A particle in a polyomino of 15 squares with one partition

· A B C · ·
D E F G H I
J K L M N O

A to O are unit squares. A wall of zero thickness stands between I and O. Bound the lowest eigenvalue λ of the continuum −∇² in the lettered region, with ψ = 0 on its walls. How much does λ rise when one square is removed?

Bounds, including those on each rise, are rounded outwards (lower ones down, upper ones up). Gaps and rises come from the printed bounds.

Enlarging the region lowers λ, so the enclosing 6×3 box gives λ ≥ π²(1/36 + 1/9) ≥ 1.370. Rounding it into a disc of the same area 15 also lowers it (Faber–Krahn), so λ ≥ 2.4048²π/15 ≥ 1.211. Along a wall-to-wall chord of length ℓ, the kinetic energy is at least π²/ℓ² per unit probability. Summed over the axis-parallel chords through a point, 1/ℓ² is 1/36 + 1/9 = 5/36 in E, F, G, K, L and M; 1/9 + 1/9 = 2/9 in A, B and C; 1/36 + 1/4 = 5/18 in D, H, J and N; 1/36 + 1 = 37/36 in I and O. So λ ≥ 5π²/36 ≥ 1.370.

The inscribed 3×3 rectangle ABCEFGKLM gives λ ≤ 2π²/9 ≤ 2.194. A better trial state mixes the normalized ground states of two rectangles, each extended by zero: u₁ on ABCEFGKLM (3×3, level 2.194) and u₂ on DEFGHJKLMN (5×2, level 2.863). Where they overlap, (∫uᵢuⱼ, ∫∇uᵢ·∇uⱼ) is (0.733, 1.10) for u₁u₂. These are rounded to the safe side, and ψ = 5u₁ + 2u₂ has ∫ψ² ≥ 43.66 and ∫|∇ψ|² ≤ 88.302, so λ ≤ 2.023.

Hersch's method gives each shared edge its own number p, and adds p∫ψ² over that edge to the energy on one side and −p∫ψ² on the other, which changes nothing in total. Each square then separates into intervals with these Robin coefficients at their ends (∞ at walls), and λ is at least the lowest square's level. The table gives each interval's two coefficients and its ground state, with rounded constants and coordinates measured within the square, and adds up the exact levels, each rounded down.

square | x ends: ground state | y ends: ground state | level ≥
A | (∞, −0.38): sin(1.28x) | (−0.98, ∞): sin(0.244(1−y)) | 1.645 + 0.059 = 1.704
B | (0.38, 0.34): cos(0.824x − 0.43) | (−0.63, ∞): sin(1.02(1−y)) | 0.678 + 1.031 = 1.709
C | (−0.34, ∞): sin(1.32(1−x)) | (−1.01, ∞): sinh(0.173(1−y)) | 1.738 − 0.031 = 1.707
D | (∞, −1.48): sinh(1.26x) | (0.45, ∞): sin(1.81(1−y)) | −1.586 + 3.290 = 1.704
E | (1.48, −0.35): sin(0.664x + 0.42) | (0.48, 0.98): cos(1.12y − 0.40) | 0.440 + 1.259 = 1.699
F | (0.35, 0.31): cos(0.791x − 0.42) | (0.56, 0.63): cos(1.04y − 0.49) | 0.624 + 1.079 = 1.703
G | (−0.31, 1.29): sin(0.659(1−x) + 0.47) | (0.47, 1.01): cos(1.13y − 0.40) | 0.434 + 1.268 = 1.702
H | (−1.29, 2.87): sinh(1.20(1−x) + 0.44) | (0.36, ∞): sin(1.77(1−y)) | −1.432 + 3.137 = 1.705
I | (−2.87, ∞): sinh(2.85(1−x)) | (∞, ∞): sin(πy) | −8.128 + 9.869 = 1.741
J | (∞, −0.92): sin(0.486x) | (∞, −0.45): sin(1.22y) | 0.236 + 1.479 = 1.715
K | (0.92, −0.28): sin(0.560x + 0.55) | (∞, −0.48): sin(1.19y) | 0.313 + 1.407 = 1.720
L | (0.28, 0.24): cos(0.706x − 0.38) | (∞, −0.56): sin(1.10y) | 0.497 + 1.209 = 1.706
M | (−0.24, 0.73): cos(0.520x + 0.43) | (∞, −0.47): sin(1.20y) | 0.269 + 1.431 = 1.700
N | (−0.73, 2.87): sin(0.162(1−x) + 0.056) | (∞, −0.36): sin(1.30y) | 0.026 + 1.692 = 1.718
O | (−2.87, ∞): sinh(2.85(1−x)) | (∞, ∞): sin(πy) | −8.128 + 9.869 = 1.741

Hence λ ≥ 1.699, set by E. Subdividing tightens this. Each row below uses the optimal p on its grid for the lower bound, and Rayleigh–Ritz with piecewise biquadratic functions for the upper one. Graded parts grow as 1:3:5:… from both ends.

parts per side | numbers p | functions | lower | upper | gap/upper | time
1 | 20 | 41 | 1.705 | 1.790 | 4.7% | 8 ms
2 equal | 100 | 201 | 1.735 | 1.780 | 2.5% | 20 ms
4 equal | 440 | 881 | 1.754 | 1.776 | 1.2% | 50 ms
8 equal | 1840 | 3681 | 1.7646 | 1.7740 | 0.53% | 0.3 s
8 graded | 1840 | 3681 | 1.7682 | 1.7731 | 0.28% | 0.2 s
16 graded | 7520 | 15041 | 1.7715 | 1.7729 | 0.079% | 1.0 s

The certificate's 1.699 closes 82% of the gap between the chords' 1.370 and the upper bound 1.7729.

Removing a square can only raise λ. The same method encloses the new level, here for seven of the squares, favouring the well-occupied ones, beside the (uncertified) probability that each held before. Rises are measured from [1.7715, 1.7729].

removed | probability | lower | upper | rise
C | 3.1% | 2.194 | 2.200 | 23% to 25%
E | 14% | 2.588 | 2.596 | 45% to 47%
F | 29% | 4.067 | 4.085 | 129% to 131%
G | 15% | 2.650 | 2.656 | 49% to 50%
H, which cuts off I | 1.6% | 1.931 | 1.934 | 8.9% to 9.2%
L | 10% | 2.946 | 2.958 | 66% to 67%
M | 6.3% | 2.301 | 2.307 | 29% to 31%